One hole at infinite repulsion on a graph of seven sites and ten bonds

Six electrons, at most one to a site, move with the hopping T for each spin, whose one-particle matrix is also called T. For this Hamiltonian H, enclose the lowest eigenvalue E₀, and compare it with the fully polarized states, for
  (a) T = −(c₁†c₂ + c₂†c₃ + 2c₂†c₄ + c₃†c₄ + c₃†c₅ + c₄†c₅ + c₄†c₆ + c₅†c₆ + c₅†c₇ + 2c₆†c₇ + h.c.)
  (b) T = −(2c₁†c₂ + 2c₂†c₃ + c₂†c₄ + 3c₃†c₄ + c₃†c₅ + 2c₄†c₅ + c₄†c₆ + c₅†c₆ + 3c₅†c₇ + c₆†c₇ + h.c.)
  (c) T = −(3c₁†c₂ + 3c₂†c₃ + 3c₂†c₄ + 3c₃†c₄ + 2c₃†c₅ + c₄†c₅ + 3c₄†c₆ + 2c₅†c₆ + 2c₅†c₇ + 2c₆†c₇ + h.c.)

Bounds are rounded outwards (lower ones down, upper ones up). Percentages come from the rounded numbers as printed.

(a) Split a state by the hole's site. Each hop maps one part unitarily onto another, so by Cauchy–Schwarz the energy is at least that of one particle whose amplitudes are the parts' norms, with every hopping negative (Nagaoka). For a positive vector, the least ratio of image to vector bounds that matrix from below. The negative hoppings map (5, 17, 15, 22, 18, 18, 14) to (−17, −64, −57, −85, −69, −68, −54), so E₀ ≥ −85/22 ≥ −3.8637.

Among polarized electrons the hole moves with −T. For the hole's amplitudes x in a polarized state, xᵀ(3 − T)x = (1/3)(3x₁ + x₂)² + (1/3)(x₅ + 2x₆ + 3x₇)² + (1/15)(3x₄ + x₅ + 5x₆)² + (1/24)(8x₂ + 3x₃ + 6x₄)² + (1/65)(5x₃ + 4x₄ + 13x₅)² + (1/1768)(−3x₃ + 34x₄)² + (38/17)x₃², so no polarized state lies below −3.

Pair the electrons instead, in singlets (i,j) = (c†ᵢ↑c†ⱼ↓ + c†ⱼ↑c†ᵢ↓)/√2, and add up one pairing for each site of the hole:
hole | singlets | amplitude a
1 | (2,6)(3,4)(5,7) | 2
2 | (1,6)(3,4)(5,7) | 6
3 | (1,6)(2,4)(5,7) | 4
4 | (1,6)(2,3)(5,7) | 6
5 | (1,7)(2,3)(4,6) | −2
6 | (1,4)(2,3)(5,7) | 4
7 | (1,4)(2,3)(5,6) | 3
A hop moves one end of a singlet, and each loop of 2k sites by which two pairings differ gives their overlap a factor (−½)ᵏ⁻¹. The hops have the overlaps 1 on 1–2, 2–3, 2–4, 3–4, 4–6, 6–7; 1/4 on 3–5; −1/2 on 4–5, 5–6, 5–7. So ⟨H⟩ = −2Σ |Tᵢⱼ|·overlap·aᵢaⱼ/Σ aᵢ² = −2(12 + 24 + 72 + 24 − 2 + 6 + 24 + 4 + 3 + 24)/121 = −382/121 ≤ −3.1570, and no ground state is fully polarized.

Hence −3.8637 ≤ E₀ ≤ −3.1570, a gap of 22% of the trial energy's depth below the spectrum's mean (at 0). Numerically (uncertified) E₀ ≈ −3.3678, so the lower bound has 70% of the slack.

(b) The negative hoppings map (5, 14, 22, 24, 22, 11, 14) to (−28, −78, −122, −135, −123, −60, −77), so E₀ ≥ −45/8 = −5.625.

For the hole's amplitudes x in a polarized state, xᵀ(4 − T)x = (2x₁ + x₂)² + (1/3)(3x₂ + 2x₃ + x₄)² + (1/4)(3x₅ + x₆ + 4x₇)² + (1/24)(8x₃ + 7x₄ + 3x₅)² + (1/88)(9x₄ + 11x₅ + 2x₆)² + (1/1364)(31x₄ + 35x₆)² + (87/31)x₆², so no polarized state lies below −4.

Pair the electrons instead:
hole | singlets | amplitude a
1 | (2,6)(3,4)(5,7) | −1
2 | (1,6)(3,4)(5,7) | −2
3 | (1,6)(2,7)(4,5) | 5
4 | (1,6)(2,7)(3,5) | 6
5 | (1,6)(2,7)(3,4) | 6
6 | (1,3)(2,7)(4,5) | −1
7 | (1,6)(2,5)(3,4) | 4
The hops have the overlaps 1 on 1–2, 3–4, 3–5, 4–5, 5–7; −1/2 on 2–3, 2–4, 4–6, 5–6; 1/4 on 6–7. So ⟨H⟩ = −2(4 + 10 + 6 + 90 + 30 + 72 + 3 + 3 + 72 − 1)/119 = −34/7 ≤ −4.8571, and no ground state is fully polarized.

Hence −5.625 ≤ E₀ ≤ −4.8571, a gap of 16% of the trial energy's depth below the spectrum's mean (at 0). Numerically E₀ ≈ −5.0982, so the lower bound has 69% of the slack.

(c) The negative hoppings map (9, 22, 22, 25, 15, 16, 8) to (−66, −168, −171, −195, −117, −121, −62), so E₀ ≥ −39/5 = −7.8.

For the hole's amplitudes x in a polarized state, xᵀ(5 − T)x = (1/5)(5x₁ + 3x₂)² + (1/5)(2x₅ + 2x₆ + 5x₇)² + (3/35)(5x₄ + 2x₅ + 7x₆)² + (1/80)(16x₂ + 15x₃ + 15x₄)² + (1/560)(21x₃ + 5x₄ + 16x₅)² + (7/5)(x₃ + x₅)² + 2x₅², so no polarized state lies below −5.

Pair the electrons instead:
hole | singlets | amplitude a
1 | (2,5)(3,4)(6,7) | 3
2 | (1,5)(3,4)(6,7) | 7
3 | (1,5)(2,4)(6,7) | 6
4 | (1,5)(2,3)(6,7) | 7
5 | (1,3)(2,4)(6,7) | 2
6 | (1,5)(2,3)(4,7) | 3
7 | (1,5)(2,3)(4,6) | 1
The hops have the overlaps 1 on 1–2, 2–3, 2–4, 3–4, 3–5, 4–6, 6–7; −1/2 on 4–5; 1/4 on 5–6, 5–7. So ⟨H⟩ = −2(63 + 126 + 147 + 126 + 24 − 7 + 63 + 3 + 1 + 6)/157 = −1104/157 ≤ −7.0318, and no ground state is fully polarized.

Hence −7.8 ≤ E₀ ≤ −7.0318, a gap of 11% of the trial energy's depth below the spectrum's mean (at 0). Numerically E₀ ≈ −7.1567, so the lower bound has 84% of the slack.